Glauber dynamics of the hard-core gas on the triangular lattice with a site on every edge

Every site of the triangular lattice with a site on every edge (each corner site has 6 neighbours; each edge site has 2 neighbours) has a particle (●) or none (○). A configuration's weight has a factor 0 per bond with both ends occupied, 1/5 per particle on corner sites and 2/3 per particle on edge sites. At rate 1 each site is redrawn given the rest. Bound the generator's least nonzero decay rate Δ, for all large periodic systems whose sides are multiples of 6 cells.

All bounds and ranges are rounded outwards (lower limits down, upper ones up). The percentage width comes from the printed bounds.

Dobrushin's bound. A one-site difference between two coupled copies heals at rate 1. It spreads to a neighbour no faster than its influence, the total variation by which it changes that neighbour's law. So Δ ≥ 1 − Σ influence. Throughout, outside neighbours are treated as independent, even if shared or adjacent, which only adds cases. A site's law, as one neighbour (the partner) changes, with one row for each value of its odds:
other neighbours | odds ●:○ without the partner | P(●) if the partner is ●, ○ | influence
corner site:
●●●●● | 0:1 | 0, 0 | 0
○○○○○ | 1:5 | 0, 1/6 | 1/6
edge site:
● | 0:1 | 0, 0 | 0
○ | 2:3 | 0, 2/5 | 2/5
Here weighting corner and edge sites 35:13 multiplies each term by the neighbour's weight over the site's, and 1 − max((78/35)·2/5, (70/13)·1/6) gives Δ ≥ 4/39.

Pairs. Minus the generator is a sum H of projectors hₓ = 1 − (conditional average over site x), which commute unless adjacent, so H² ≥ H + Σ{h,h′} over bonds. Also {h,h′} ≥ −c(th + h′/t) for any t > 0, with c the two sites' maximal correlation given the rest. The largest distinct values:
their odds without each other | joint weights | c²
1:5, 2:3 | [[0,3], [10,15]] | 30²/(3·25·10·18) = 1/15
So c ≤ 0.2582. Then weighting corner and edge sites 19:11 multiplies each term by the neighbour's weight over the site's, and 1 − max((66/19)·0.2582, (38/11)·0.2582) gives Δ ≥ 0.103.

Clusters. A semidefinite program shares the products in H² among the bonds and the connected sets of k sites, so that each set's Σb{h,h′} + Σah is ≥ 0 for every boundary. Then Δ ≥ 1 − Σa, summed over the sets that contain a site.
k | shapes | boundary cases | Δ ≥ (each a constant) | Δ ≥ (each a depends on the neighbours) | unknowns in the latter | seconds
2 | 1 | 3 | 0.105 | 0.105 | 2 | 0.01
3 | 2 | 11 | 0.292 | 0.292 | 10 | 0.02
4 | 2 | 18 | 0.414 | 0.414 | 16 | 0.05
5 | 4 | 40 | 0.488 | 0.488 | 35 | 0.1
Without the positive products of non-neighbours, k = 5 gives 0.184.

Upper bound. Δ ≤ ⟨H²⟩/⟨H⟩ for any test function. Take Σεₓuₓ, with u = 1, 0 on ●, ○ and ε alternating in sign, of size 4:1 on corner and edge sites. With dₓ = hₓuₓ, the ratio is 1 + 2Σ_bonds Re(ε*ε′)⟨dd′⟩/Σ_sites |ε|²⟨d²⟩. Each average lies between its extremes over all boundary conditions of a surrounding patch:
patch | ⟨d²⟩ corner | ⟨d²⟩ edge | ⟨dd′⟩ | Δ ≤
8 sites (0.01 s) | 0.0077 to 0.095 | 0.189 to 0.238 | 0.0027 to 0.0358 | 0.942
10 sites (0.02 s) | 0.0077 to 0.0421 | 0.189 to 0.238 | 0.0027 to 0.0358 | 0.907
14 sites (0.03 s) | 0.0077 to 0.0111 | 0.206 to 0.236 | 0.0028 to 0.0231 | 0.849
20 sites (0.9 s) | 0.0077 to 0.00917 | 0.232 to 0.236 | 0.00295 to 0.00379 | 0.835
Per cell, the last is 1 + (−48·0.00295)/(16·0.00917 + 3·0.236). So 0.488 ≤ Δ ≤ 0.835, a width of 42% of the upper bound.